Consistent marginals for the spin-5/2 XXZ chain with single-ion anisotropy

Each site n ∈ ℤ has a spin Sₙ of length 5/2 (ħ = 1), and

H = Σₙ [SˣₙSˣₙ₊₁ + SʸₙSʸₙ₊₁ + 0.25 [SᶻₙSᶻₙ₊₁ + (Sᶻₙ)²]].

Bound the ground-state energy per site, e, by requiring a cluster's density matrix to look translation invariant.

Gaps and percentages come from the printed, rounded numbers.

On S₁S₂S₃, sharing each term equally among its copies gives

K = (1/2) (Sˣ₁Sˣ₂ + Sʸ₁Sʸ₂ + Sˣ₂Sˣ₃ + Sʸ₂Sʸ₃) + (1/8) (Sᶻ₁Sᶻ₂ + Sᶻ₂Sᶻ₃) + (1/12) [(Sᶻ₁)² + (Sᶻ₂)² + (Sᶻ₃)²],

whose translates add up to H. The lowest sectors of K begin at −6.62111 for total Sᶻ = ±½ (27 states), −6.320 for ±3/2 (25) and −5.701 for ±5/2 (21). So e ≥ −6.6212 (bounds are verified and rounded outwards). Averaged over translations, the true state has the same reduced density matrix (marginal) on S₁S₂ and S₂S₃, and minimizing ⟨K⟩ under that condition raises the bound to −6.5846. To see what matters, each row below requires one more operator to have the same mean on all its copies in the cluster. Each was picked for its gain and simplicity, from up to 13 tried at that step.

operator | copies' means in the previous optimal density matrix | e ≥ | part of the full gain so far
(Sᶻₙ)² | 0.92, 1.19, 0.92 | −6.5847 | 99.7%

The multipliers of these conditions add terms that cancel between translates. Rounded, they give the certificate

K′ = 0.5 (Sˣ₁Sˣ₂ + Sʸ₁Sʸ₂) + 0.5 (Sˣ₂Sˣ₃ + Sʸ₂Sʸ₃) + 0.125 Sᶻ₁Sᶻ₂ + 0.125 Sᶻ₂Sᶻ₃ − 0.05 (Sᶻ₁)² + 0.35 (Sᶻ₂)² − 0.05 (Sᶻ₃)².

The lowest sectors of K′ begin at −6.5847 for total Sᶻ = ±½, −6.386 for ±3/2 and −5.960 for ±5/2. So e ≥ −6.5847. The full −6.5846 uses all the conditions, in a separate certificate.

Matrix-product states of bond dimension χ give e ≤ −6.280 (χ = 2), −6.326 (χ = 4), −6.333 (χ = 8) and −6.334 (χ = 16 to 32). The best product state found has −5.952, so the correlation energy is about 0.382. The table's three lower bounds impose no condition, equal means for the terms of H, and equal marginals. The gap from the third to −6.334 is given relative to the correlation energy.

cluster | states | no condition | terms of H | marginals | gap | time
S₁S₂ | 36 | −7.082 | −7.082 | −7.082 | 196% | 0.4 s
S₁S₂S₃ | 216 | −6.6212 | −6.5847 | −6.5846 | 66% | 0.3 s
S₁…S₄ | 1296 | −6.550 | −6.487 | −6.487 | 40% | 6 s

Hence −6.487 ≤ e ≤ −6.334. The lower bound comes from the marginals on S₁…S₄, by a separate certificate that is not printed. On S₁…S₄, operators outside H add nothing to the digits of −6.487.

uncertified mean | optimum on 3 spins | on 4 | trial state
SˣₙSˣₙ₊₁ + SʸₙSʸₙ₊₁ | −6.716 | −6.631 | −6.504
SᶻₙSᶻₙ₊₁ | −0.519 | −0.479 | −0.417
(Sᶻₙ)² | 1.043 | 1.059 | 1.095

The optimum has entropy 1.00 bits on S₁S₂S₃ but 2.12 on S₁S₂, a drop that no translation-invariant state can have. On S₁…S₄ the drop is 2.1 bits.

With coefficient g on O = (Sᶻₙ)², equal marginals within S₁S₂S₃ and freshly optimized trial states with χ ≤ 16 give:

g | e ≥ | e ≤ | product state | gap | ⟨O⟩ at the optimum | in the trial state
0.125 | −6.719 | −6.475 | −6.098 | 65% | 1.098 | 1.153
0.25 | −6.5846 | −6.334 | −5.952 | 66% | 1.043 | 1.095
0.375 | −6.458 | −6.200 | −5.813 | 67% | 0.994 | 1.044
0.5 | −6.336 | −6.073 | −5.679 | 67% | 0.951 | 0.998
0.75 | −6.108 | −5.834 | −5.428 | 67% | 0.876 | 0.920